A particle in a polyiamond of 35 triangles

·· ▲A ▼B ▲C ·· ·· ·· ·· ··
▲D ▼E ▲F ▼G ▲H ▼I ▲J ▼K ··
▼L ▲M ▼N ▲O ▼P ▲Q ▼R ▲S ▼T
·· ▼U ▲V ▼W ▲X ▼Y ▲Z ▼a ▲b
·· ▲c ▼d ▲e ▼f ▲g ·· ·· ··
▲h ▼i ·· ·· ·· ·· ·· ·· ··

These equilateral triangles of side 1 are joined along their common edges. Bound the lowest eigenvalue λ₁ of the continuum −∇² with hard walls. Then enclose the next levels.

Bounds are rounded outwards (lower ones down, upper ones up), and the tabulated levels μ are rounded down. Gaps and ratios come from the printed bounds.

The area is 35√3/4, so Faber–Krahn gives λ₁ ≥ 1.198. Along the three lattice directions, chord lengths ℓ are at most (5, 5, 5) in O; (5, 5, 4) in P and W; (5, 4, 4) in H, Q, V and X. Each chord costs at least π²/ℓ², |∇ψ|² is 2/3 of the three squared derivatives' sum, and no triangle, listed or not, has a smaller Σ1/ℓ² than the first, so λ₁ ≥ (2π²/3)(1/25 + 1/25 + 1/25) ≥ 0.7895.

Crouzeix–Raviart functions are linear on each triangle and match only at edge midpoints. Their lowest level μ obeys μu = 16u − 4s, where s sums u over the other edges of an edge's two triangles. By Collatz–Wielandt, the largest s/u for any positive u on the 42 inner edges bounds μ from below:

edge | u | s | s/u ≤
AB | 11 | 24 + 14 = 38 | 3.455
AE | 24 | 11 + 25 + 51 = 87 | 3.625
BC | 14 | 11 + 39 = 50 | 3.572
CG | 39 | 14 + 63 + 65 = 142 | 3.642
DE | 25 | 24 + 16 + 51 = 91 | 3.640
DL | 16 | 25 + 33 = 58 | 3.625
EF | 51 | 24 + 25 + 63 + 74 = 186 | 3.648
FG | 63 | 39 + 51 + 74 + 65 = 229 | 3.635
FN | 74 | 51 + 63 + 65 + 91 = 270 | 3.649
GH | 65 | 39 + 63 + 51 + 84 = 237 | 3.647
HI | 51 | 65 + 84 + 34 = 183 | 3.589
HP | 84 | 65 + 51 + 99 + 92 = 307 | 3.655
IJ | 34 | 51 + 23 + 50 = 124 | 3.648
JK | 23 | 34 + 50 = 84 | 3.653
JR | 50 | 34 + 23 + 74 + 49 = 180 | 3.600
LM | 33 | 16 + 65 + 39 = 120 | 3.637
MN | 65 | 74 + 33 + 39 + 91 = 237 | 3.647
MU | 39 | 33 + 65 + 43 = 141 | 3.616
NO | 91 | 74 + 65 + 99 + 94 = 332 | 3.649
OP | 99 | 84 + 91 + 94 + 92 = 361 | 3.647
OW | 94 | 91 + 99 + 72 + 81 = 343 | 3.649
PQ | 92 | 84 + 99 + 74 + 79 = 336 | 3.653
QR | 74 | 50 + 92 + 79 + 49 = 270 | 3.649
QY | 79 | 92 + 74 + 73 + 49 = 288 | 3.646
RS | 49 | 50 + 74 + 23 + 32 = 179 | 3.654
ST | 23 | 49 + 32 = 81 | 3.522
Sa | 32 | 49 + 23 + 27 + 17 = 116 | 3.625
UV | 43 | 39 + 72 + 45 = 156 | 3.628
VW | 72 | 94 + 43 + 45 + 81 = 263 | 3.653
Vd | 45 | 43 + 72 + 22 + 27 = 164 | 3.645
WX | 81 | 94 + 72 + 73 + 57 = 296 | 3.655
XY | 73 | 79 + 81 + 57 + 49 = 266 | 3.644
Xf | 57 | 81 + 73 + 30 + 24 = 208 | 3.650
YZ | 49 | 79 + 73 + 27 = 179 | 3.654
Za | 27 | 32 + 49 + 17 = 98 | 3.630
ab | 17 | 32 + 27 = 59 | 3.471
cd | 22 | 45 + 7 + 27 = 79 | 3.591
ci | 7 | 22 + 2 = 24 | 3.429
de | 27 | 45 + 22 + 30 = 97 | 3.593
ef | 30 | 57 + 27 + 24 = 108 | 3.600
fg | 24 | 57 + 30 = 87 | 3.625
hi | 2 | 7 | 3.500

So μ ≥ 16 − 4×307/84 = 29/21, from HP. Liu's bound 1/λ₁ ≤ 1/μ + (0.1893h)² allows for what such functions miss on triangles of side h. With h = 1 it gives λ₁ ≥ 1.315. From above, take a continuous piecewise linear ψ with these values on the lattice with h = 1/2, where dots lie on the wall:

         ·   ·   ·
       ·   3   3   ·
     ·   5   8   7   ·   ·   ·   ·   ·
   ·   6  11  13  12   9   6   2   ·
 ·   4  11  16  18  16  13   7   ·   ·   ·
   ·   7  14  19  20  17  13   7   2   ·
     ·   8  15  19  18  14   9   4   ·
       ·   8  14  15  12   7   4   2   ·
         ·   7  10   8   ·   ·   ·   ·   ·
       ·   2   4   5   2   ·
     ·   0   ·   ·   ·   ·   ·
   ·   0   ·
 ·   ·   ·

With Σψ² = 5682 and Σψψ′ = 15273 over neighbouring pairs, λ₁ ≤ 32(17046 − 15273)/(17046 + 15273) ≤ 1.756. On finer meshes, the same two methods give:

h | edges | μ | lower | upper | gap/upper | time
1/2 | 189 | 1.5556 | 1.534 | 1.745 | 12% | 30 ms
1/4 | 798 | 1.603 | 1.597 | 1.672 | 4.5% | 50 ms
1/8 | 3276 | 1.6219 | 1.620 | 1.648 | 1.7% | 0.1 s
1/16 | 13272 | 1.629 | 1.628 | 1.640 | 0.73% | 1.6 s (also bounding λ₂ to λ₉)

The finest mesh also proves λ₂ ≥ ρ = 3.52. For a normalized trial state u of energy Λ < ρ and a field σ with div σ = −Λu, let η² = ∫|σ − ∇u|². Lehmann–Goerisch gives 1/λ₁ ≤ 1/Λ + ρη²/(Λ²(ρ − Λ)).

degree | triangles | η² | lower | upper Λ | gap/upper | time
2 | 140 | 0.019 | 1.612 | 1.647 | 2.1% | 30 ms
4 | 140 | 0.0046 | 1.6281 | 1.6367 | 0.53% | 50 ms
2 | 260, graded | 0.0026 | 1.6312 | 1.63612 | 0.30% | 20 ms
4 | 380, graded | 2.2×10⁻⁵ | 1.633776 | 1.633818 | 0.0026% | 80 ms

With λ₆ ≥ 7.81 and five trial states of degree 4, the matrix form of the same bound gives:

level | Liu, h = 1/16 | lower | upper | upper over λ₁'s
2 | 3.520 | 3.53074 | 3.53091 | 2.16
3 | 4.085 | 4.09973 | 4.09994 | 2.51
4 | 6.369 | 6.38651 | 6.38695 | 3.91
5 | 6.793 | 6.81122 | 6.81189 | 4.17